Glauber dynamics of the Ising ferromagnet in a field on the square lattice with diagonals

Every site of the square lattice with diagonals (each site has 4 axial bonds and 4 diagonal bonds) has a spin + or −. A configuration's weight has a factor 3/2 per axial bond with equal spins, 10/9 per diagonal bond with equal spins and 5 per +. At rate 1 each site is redrawn given the rest. Bound the generator's least nonzero decay rate Δ, for all large periodic systems whose sides are multiples of 6 cells.

All bounds and ranges are rounded outwards (lower limits down, upper ones up). The percentage width comes from the printed bounds.

Dobrushin's bound. A one-site difference between two coupled copies heals at rate 1. It spreads to a neighbour no faster than its influence, the total variation by which it changes that neighbour's law. So Δ ≥ 1 − Σ influence. Throughout, outside neighbours are treated as independent, even if shared or adjacent, which only adds cases. A site's law, as one neighbour (the partner) changes, with one row for each value of its odds:
other neighbours | odds +:− without the partner | P(+) if the partner is +, − | influence (decimals rounded up)
axial bond (largest only):
axial +−−, diagonal ++−− | 10:3 | 5/6, 20/29 | 25/174
axial +−−, diagonal +−−− | 27:10 | 81/101, 9/14 | 225/1414
axial +−−, diagonal −−−− | 2187:1000 | 6561/8561, 729/1229 | 0.1733
axial −−−, diagonal ++++ | 400000:177147 | 200000/259049, 800000/1331441 | 0.1713
axial −−−, diagonal +++− | 4000:2187 | 2000/2729, 8000/14561 | 0.1835
axial −−−, diagonal ++−− | 40:27 | 20/29, 80/161 | 900/4669
axial −−−, diagonal +−−− | 6:5 | 9/14, 4/9 | 25/126
axial −−−, diagonal −−−− | 243:250 | 729/1229, 81/206 | 0.2000
diagonal bond (largest only):
axial +−−−, diagonal +++ | 20000:6561 | 200000/259049, 2000/2729 | 0.0392
axial +−−−, diagonal ++− | 200:81 | 2000/2729, 20/29 | 0.0433
axial +−−−, diagonal +−− | 2:1 | 20/29, 9/14 | 19/406
axial +−−−, diagonal −−− | 81:50 | 9/14, 729/1229 | 855/17206
axial −−−−, diagonal +++ | 80000:59049 | 800000/1331441, 8000/14561 | 0.0515
axial −−−−, diagonal ++− | 800:729 | 8000/14561, 80/161 | 0.0526
axial −−−−, diagonal +−− | 8:9 | 80/161, 4/9 | 76/1449
axial −−−−, diagonal −−− | 18:25 | 4/9, 81/206 | 95/1854
With the largest influences rounded up, 1 − (4·1/5 + 4·0.0526) is about −0.010, so it fails.

Pairs. Minus the generator is a sum H of projectors hₓ = 1 − (conditional average over site x), which commute unless adjacent, so H² ≥ H + Σ{h,h′} over bonds. Also {h,h′} ≥ −c(h + h′), with c the two sites' maximal correlation given the rest. The largest distinct values:
bond | their odds without each other | joint weights | c²
axial | 243:250, 243:250 | [[59049,40500], [40500,62500]] | 0.0400
diagonal | 800:729, 800:729 | [[640000,524880], [524880,531441]] | 0.00276
So the largest c on each bond equals the largest influence, and this gains nothing on Dobrushin.

Clusters. A semidefinite program shares the products in H² among the bonds and the connected sets of k sites, so that each set's Σb{h,h′} + Σah is ≥ 0 for every boundary. Then Δ ≥ 1 − Σa, summed over the sets that contain a site.
k | shapes | boundary cases | Δ ≥ (each a constant) | Δ ≥ (each a depends on the neighbours) | unknowns in the latter | seconds
2 | 2 | 420 | fails (≈ −0.0099) | 0.562 | 80 | 0.2
3 | 4 | 15160 | 0.0292 | 0.665 | 512 | 32
Without the positive products of non-neighbours, k = 3 gives 0.640.

Upper bound. Δ ≤ ⟨H²⟩/⟨H⟩ for any test function. Take Σεₓuₓ, with u = 1, −1 on +, − and ε of one sign. With dₓ = hₓuₓ, the ratio is 1 + 2Σ_bonds Re(ε*ε′)⟨dd′⟩/Σ_sites |ε|²⟨d²⟩. Each average lies between its extremes over all boundary conditions of a surrounding patch:
patch | ⟨d²⟩ | ⟨dd′⟩ axial | ⟨dd′⟩ diagonal | Δ ≤
14 sites (0.09 s) | 0.114 to 0.158 | −0.00838 to −0.00394 | −0.00188 to −0.00081 | 0.880
20 sites (0.9 s) | 0.115 to 0.127 | −0.00547 to −0.00397 | −0.00121 to −0.00081 | 0.850
Per cell, the last is 1 + (−4·0.00397 − 4·0.00081)/(0.127). So 0.665 ≤ Δ ≤ 0.850, a width of 22% of the upper bound.